How much charge puts PH¹⁵⁺'s 3dδ level at −12.5?

An electron in ℝ³ has H = −½Δ − λ(15/r_A + 1/r_B) in atomic units, with A and B fixed 0.2 apart. 3dδ is the lowest level with axial angular momentum 2. We enclose the coupling λ at which its energy is −12.5.

Bounds are rounded outwards (lower ones down, upper ones up), and the denominator ⟨P·WP⟩ is rounded down. Gaps come from the printed bounds.

Put ξ = (r_A+r_B)/0.2, η = (r_B−r_A)/0.2 and ψ = (x+iy)²e^(−0.5ξ)P(ξ,η), with AB along z. Times 2r_Ar_B, the equation becomes LP = λWP, with W = 3.2ξ + 2.8η ≥ 0.4 and
LP = −(ξ²−1)(P_ξξ − P_ξ) − 6ξ(P_ξ − 0.5P) − (1−η²)(P_ηη − 0.25P) + 6ηP_η.
L is symmetric for the weight [(ξ²−1)(1−η²)]²e^(−ξ), under which ξ and η are independent, with ⟨ξ⟩ = 37/7, ⟨ξ²⟩ = 229/7, ⟨η²⟩ = 1/7, ⟨η⁴⟩ = 1/21, ⟨η⁶⟩ = 5/231 and ⟨η⁸⟩ = 5/429.

λ is the lowest eigenvalue of this problem, and Temple's bound needs a floor ρ under the second. The values of 1/λ are the eigenvalues of the attraction relative to −½Δ + 12.5. For one charge Z they are (1/5)Z times 1/3 (once), 1/4, 1/5, …, from hydrogen's levels at m = 2. By Weyl's inequality, the sum's second is at most A's second plus B's first. So 1/λ₂ ≤ (3)(1/4) + (1/5)(1/3), and ρ = 60/49 will do. Adding the two top ones already gives λ ≥ 15/16.

L acts as
L(1) = 0.25 + 3ξ − 0.25η²,
L(η) = 6.25η + 3ξη − 0.25η³,
L(η²) = −2 + 14.25η² + 3ξη² − 0.25η⁴,
so P = 20 + 9η + 2η² has LP = 1 + 60ξ + 56.25η + 27ξη + 23.5η² + 6ξη² − 2.25η³ − 0.5η⁴ and WP = 64ξ + 56η + 28.8ξη + 25.2η² + 6.4ξη² + 5.6η³.
Then ⟨P·LP⟩/⟨P·WP⟩ ≈ 6871.1178/7306.7646, the mean, is between 0.940377 and 0.940378, so λ ≤ 0.940378. The residual f = LP − 0.94WP is
1 − 0.16ξ + 3.61η − 0.072ξη − 0.188η² − 0.016ξη² − 7.514η³ − 0.5η⁴.
Averaged over η, f² is about 1.408 − 0.3305ξ + 0.02708ξ², and its exact coefficients give ⟨f²⟩ ≤ 0.548. The variance is at most ⟨f²/W⟩/⟨P·WP⟩, and W ≥ 0.4 puts that under 0.548/(0.4×7306.7646) ≤ 0.000188. Temple's bound, mean − variance/(ρ − mean), is λ ≥ 0.940377 − 0.000188/(60/49 − 0.940378) ≥ 0.93971.

Goerisch's device recovers what W ≥ 0.4 wastes: for any polynomial w, ⟨f²/W⟩ ≤ 2⟨fw⟩ − ⟨Ww²⟩ + ⟨(f−Ww)²⟩/0.4. From 1.37 at w = 0, the best w of degrees (0,1) in ξ and η gives 1.24 (λ ≥ 0.939779), (1,2) gives 0.887 (λ ≥ 0.939949), (1,4) gives 0.152 (λ ≥ 0.940303), (2,6) gives 0.0732 (λ ≥ 0.940341) and (4,8) gives 0.0440 (λ ≥ 0.940355).

At w = 0, dropping any term but the 20 from 20 + 9η + 2η² leaves [0.362, 0.951] without 9η and [0.911, 0.941] without 2η².

Lehmann's method maximizes Temple's bound over all P of given degrees in ξ and η, still with ρ = 60/49. The small w has the same degrees as P, and the large w, which the gap refers to, one more in ξ and two more in η. Each row raises whichever degree turns out to help more.
degrees | λ ≥ (small w) | λ ≥ (large w) | λ ≤ | gap/λ | time
(0,0) | 0.404 | 0.912 | 0.951 | 4.1% | 1 ms
(0,1) | 0.9212 | 0.9390 | 0.9406 | 0.17% | 2 ms
(0,2) | 0.939854 | 0.940306 | 0.940377 | 0.0076% | 3 ms
(1,2) | 0.940218 | 0.940345 | 0.940373 | 0.0030% | 7 ms
(1,3) | 0.940330 | 0.940357 | 0.940371 | 0.0015% | 10 ms
(2,3) | 0.9403575 | 0.9403660 | 0.9403705 | 0.00048% | 30 ms
(3,3) | 0.9403650 | 0.9403686 | 0.9403704 | 0.00019% | 40 ms
(4,3) | 0.94036746 | 0.94036960 | 0.94037038 | 8.3×10⁻⁵% | 70 ms
(5,3) | 0.94036835 | 0.94036998 | 0.94037037 | 4.1×10⁻⁵% | 0.1 s

By scaling, charges 15 and 1 at the distance 0.2λ have the energy (−12.5)/λ². By the virial theorem, distance times energy falls as they part, so PH¹⁵⁺ at 0.2 has 3dδ below (−12.5)/0.940371 ≤ −13.29.